A one-dimensional atom A₂BC with contact forces

The real line holds two bosons A of mass 3 and charge −1, one particle B of mass 5 and charge −1 and a fixed centre C of charge 6. H = Σpᵢ²/2mᵢ + Σgᵢⱼδ(xᵢ − xⱼ) over six pairs (ħ = 1), with the charges' products g(AA) = 1, g(AB) = 1, g(AC) = −6 and g(BC) = −6. Is A₂BC stable, and where is the bottom E of its spectrum?

Decimal bounds, including those on the margin of stability, are rounded outwards (lower ones down, upper ones up). Percentages come from the printed bounds.

A pair of reduced mass μ has the cusp exp(−κ|x|), with κ = −μg: κ(AA) = −1 × 3/2 = −3/2, κ(AB) = −1 × 15/8 = −15/8, κ(AC) = 6 × 3 = 18 and κ(BC) = 6 × 5 = 30. So AC is bound at −½ × 18 × 6 = −54 and BC is bound at −½ × 30 × 6 = −90.

Share each particle's kinetic energy equally among its attractive pairs (one for A, one for B), which then have reduced masses μ(AC) = 3 and μ(BC) = 5. Dropping the AA and AB repulsion leaves E ≥ −Σμg²/2 = −198.

Barta: E is at least the least Hψ/ψ of any positive ψ. The product ψ of the six cusps cancels every δ, and decays in each gap at the rate a = Σκ of the pairs spanning it. With vᵢ = −∂ᵢ ln ψ/mᵢ, the six orderings up to reflection have
ordering | a | v | Hψ/ψ = −Σ½mv² | probability
AABC | 117/8, 129/4, 66 | −39/8, −47/8, −27/4, 0 | −4563/128 − 6627/128 − 3645/32 = −12885/64 | 0.1029
AACB | 117/8, 129/4, 105/4 | −39/8, −47/8, 0, 21/4 | −4563/128 − 6627/128 − 2205/32 = −10005/64 | 0.2587
ABAC | 117/8, 357/8, 66 | −39/8, −6, −57/8, 0 | −4563/128 − 90 − 9747/128 = −12915/64 | 0.0744
ABCA | 117/8, 357/8, 117/8 | −39/8, −6, 0, 39/8 | −4563/128 − 90 − 4563/128 = −10323/64 | 0.3356
ACAB | 117/8, 357/8, 105/4 | −39/8, 0, 49/8, 21/4 | −4563/128 − 7203/128 − 2205/32 = −10293/64 | 0.1870
BAAC | 105/4, 357/8, 66 | −21/4, −49/8, −57/8, 0 | −2205/32 − 7203/128 − 9747/128 = −12885/64 | 0.0414
The least value, in ABAC, proves E ≥ −12915/64 ≥ −201.7969. The probabilities go as 1/Πa, and averaging with their unrounded values gives E ≤ −168.7133.

The v need not be a gradient. Squaring ∂ᵢ + mᵢvᵢ proves E ≥ −max Σ½mv² whenever the separation speeds of two neighbours, before and after their exchange, add up to at least −2g: −2 for AA, −2 for AB, 12 for AC and 12 for BC. The centre C keeps v = 0. The optimum rounds to this, with v reversed and negated in mirror images.
ordering | v | Σ½mv²
AABC | −4.38, −5.38, −6.24, 0 | 169.5372
AACB | −4.84, −5.84, 0, 5.76 | 169.2408
ABAC | −4.37, −5.47, −6.61, 0 | 168.98575
ABCA | −4.89, −6, 0, 5.39 | 169.4463
ACAB | −5.37, 0, 6.16, 5.27 | 169.606
BAAC | −4.73, −5.63, −6.63, 0 | 169.41295
In ABCA, for instance, AB has −1.11 − 0.89 = −2 with BACA, BC has 6 + 6 = 12 with ACBA and CA has 5.39 + 6.61 = 12 with ABAC. Hence E ≥ −169.606.

For an upper bound, let the rate in a gap depend freely on the two groups that it separates: a = 15.1 for A–ABC, 27.1 for B–A₂C, 64.3 for C–A₂B, 32.3 for A₂–BC and 44.8 for AB–AC.
ordering | probability | v | Σ½mv² | contacts Σga
AABC | 0.1078 | −151/30, −86/15, −6.4, 0 | 189.7 | 15.1 + 32.3 − 385.8 = −338.4
AACB | 0.2558 | −151/30, −86/15, 0, 5.42 | 160.7 | 15.1 − 193.8 − 162.6 = −341.3
ABAC | 0.0777 | −151/30, −5.94, −6.5, 0 | 189.6 | 15.1 + 44.8 − 385.8 = −325.9
ABCA | 0.3310 | −151/30, −5.94, 0, 151/30 | 164.2 | 15.1 − 268.8 − 90.6 = −344.3
ACAB | 0.1844 | −151/30, 0, 5.9, 5.42 | 163.7 | −90.6 − 268.8 + 27.1 = −332.3
BAAC | 0.0433 | −5.42, −5.9, −6.5, 0 | 189.0 | 27.1 + 44.8 − 385.8 = −313.9
The unrounded entries give E ≤ −168.9172, and sums of 3, 8 and 24 such functions, with identical particles told apart and then symmetrized, give −168.9496, −169.0596 and −169.1043 (1.4 s).

Against E ≤ −169.1043, relative gaps are 17% for shared kinetic energy, 19% for Barta and 0.17% for the unrounded v, whose bound is −169.3933 (20 ms). Dropping the AA repulsion lowers that to −177.069. Dropping the AB repulsion lowers that to −189.549. Uncertified, the optimum's multipliers (and the trial state) give probability 0.320 (0.327) to ABCA, 0.249 (0.253) to AACB and 0.178 (0.182) to ACAB, the trial state's three likeliest orderings, while ⟨δ⟩ is 7.11 (7.30) for AA, 9.30 (9.52) for AB, 16.04 (16.05) for AC and 28.66 (28.69) for BC.

The same bound on the fragments gives thresholds of at least −133.4681 for A + ABC, at least −99.5629 for B + A₂C, −90 for A₂ + BC, −54 for AB + AC and 0 for C + A₂B. So A₂BC is stable, by at least 35.6362, or about 21% of |E|.